Lower bounds from smaller clusters, for α p̄ π⁻ π⁻

Four point charges move in continuous three-dimensional space, with H = Σ pᵢ²/2mᵢ + Σᵢ<ⱼ qᵢqⱼ/rᵢⱼ and ħ = 1. Particles 1 to 4 are α, p̄, π⁻, π⁻, with charges +2, −1, −1, −1 and masses 35.28, 8.88, 1.321, 1.321 in muon masses, so that energies are in muonic hartree. Only Coulomb forces act, and nothing decays. E is the bottom of the spectrum, at zero total momentum, with identical particles symmetric in space. Labels such as 12 name groups of particles. Bound E by splitting H.

Bounds are rounded outwards (lower ones down, upper ones up), with each ν in the sums over pairs rounded down. Gaps, and percentages of them, come from the printed numbers.

If H is split into pieces, E is at least the sum of their ground energies. An attraction −g/r with kinetic energy νk²/2, where the momentum k is conjugate to the separation, has the ground energy −g²/(2ν). An isolated pair has ν = 1/mᵢ + 1/mⱼ:
attracting pairs | g | ν | energy alone
12 | 2 | 1/35.28 + 1/8.88 | −14.19
13, 14 | 2 | 1/35.28 + 1/1.321 | −2.547

Drop the repulsions (23, 24, 34) and divide each particle's kinetic energy equally among its attractions. Rounded down, the pairs get ν₁₂ = 0.1220; ν₁₃ = ν₁₄ = 0.7664, so E ≥ −½[4/0.1220 + 2 × 4/0.7664] ≥ −21.613. Better, particle 1 gives all to 12. Then ν₁₂ = 0.1409; ν₁₃ = ν₁₄ = 0.7570, and E ≥ −½[4/0.1409 + 2 × 4/0.7570] ≥ −19.479.

At zero total momentum p₁ can be eliminated, and any combination Σcₙpₙ with cⱼ − cᵢ = 1 (and c₁ = 0) is conjugate to the separation of i and j. A semidefinite program picks
k₁₂ = p₂ + 0.17p₃ + 0.17p₄, ν₁₂ = 0.1406
k₁₃ = 0.006p₂ + p₃ + 0.016p₄, ν₁₃ = 0.779
k₁₄ = 0.006p₂ + 0.016p₃ + p₄, ν₁₄ = 0.779
To three decimals, Σνk² is 0.141p₂² + 0.783p₃² + 0.783p₄² + 0.057p₂·p₃ + 0.057p₂·p₄ + 0.058p₃·p₄, and twice the kinetic energy is 0.141p₂² + 0.785p₃² + 0.785p₄² + 0.057p₂·p₃ + 0.057p₂·p₄ + 0.057p₃·p₄. Unrounded, the latter minus the former is positive semidefinite. So E ≥ −½[4/0.1406 + 2 × 4/0.779] ≥ −19.360.

A triple can also keep part of a repulsion. Each takes a positive part of the kinetic form, which fixes its three ν (rounded here, with their shares of the isolated values; the rest of each is spent in triples that lack that pair). Its energy is at least inf (hφ)/φ for its Hamiltonian h and any φ > 0 (Barta). Here log φ is a polynomial of 255 terms in compactified distances, and Bernstein expansions verify the infimum. With optimized shares:
123 (and likewise 124): potential −1/r₁₂ − 1.04/r₁₃ + 1/r₂₃, with ν₁₂ = 0.07048 (50%), ν₁₃ = 0.11251 (14%), ν₂₃ = 0.14122 (16%). Its pair 12 alone would have −7.094, and the triple is above −7.1277.
134: potential −0.96/r₁₃ − 0.96/r₁₄ + 1/r₃₄, with ν₁₃ = 0.6719 (86%), ν₁₄ = 0.6719 (86%), ν₃₄ = 1.2743 (84%). Its pair 13 alone would have −0.6858, and the triple is above −0.7092.
So E ≥ −2 × 7.1277 − 0.7092 ≥ −14.965.

From above, 200 correlated Gaussians give E ≤ −14.884, in ball arithmetic. Relative to that energy:
pieces | E ≥ | gap | seconds
pairs, equal shares | −21.613 | 45% | –
pairs, tuned shares | −19.479 | 31% | –
pairs, mixed momenta | −19.360 | 30% | 0.04
triples | −14.965 | 0.54% | 43
Thus −14.965 ≤ E ≤ −14.884, from the row for triples. Triples close 98% of the gap that pairs leave.

The rest is uncertified. The triples' own trial energies add up to −14.902, so up to about 78% of their gap comes from bounding them, and the rest from the splitting. With the repulsions dropped, the best triples would give about −19.3. In the Gaussian state the repulsion is 1.78 (23, 24) and 0.407 (34), or 49% of the pairs' gap of 4.476. Each triple's mean in that state exceeds its bound. The last column is the loss, relative to |E|, of the best splitting without that triple and its copies.
triple | mean | excess, over all copies | loss without it
123 (×2) | −7.0924 | 0.0706 | 20%
134 | −0.6995 | 0.0097 | 4.1%

The relaxations' optimal ⟨1/r⟩, beside the Gaussian state's:
pairs | coupling | pairs' optimum | triples' optimum | Gaussians
12 | −2 | 14.2 | 14 | 14.2
13, 14 | −2 | 2.57 | 0.94 | 0.907
23, 24 | +1 | dropped | 0.91 | 0.892
34 | +1 | dropped | 0.40 | 0.407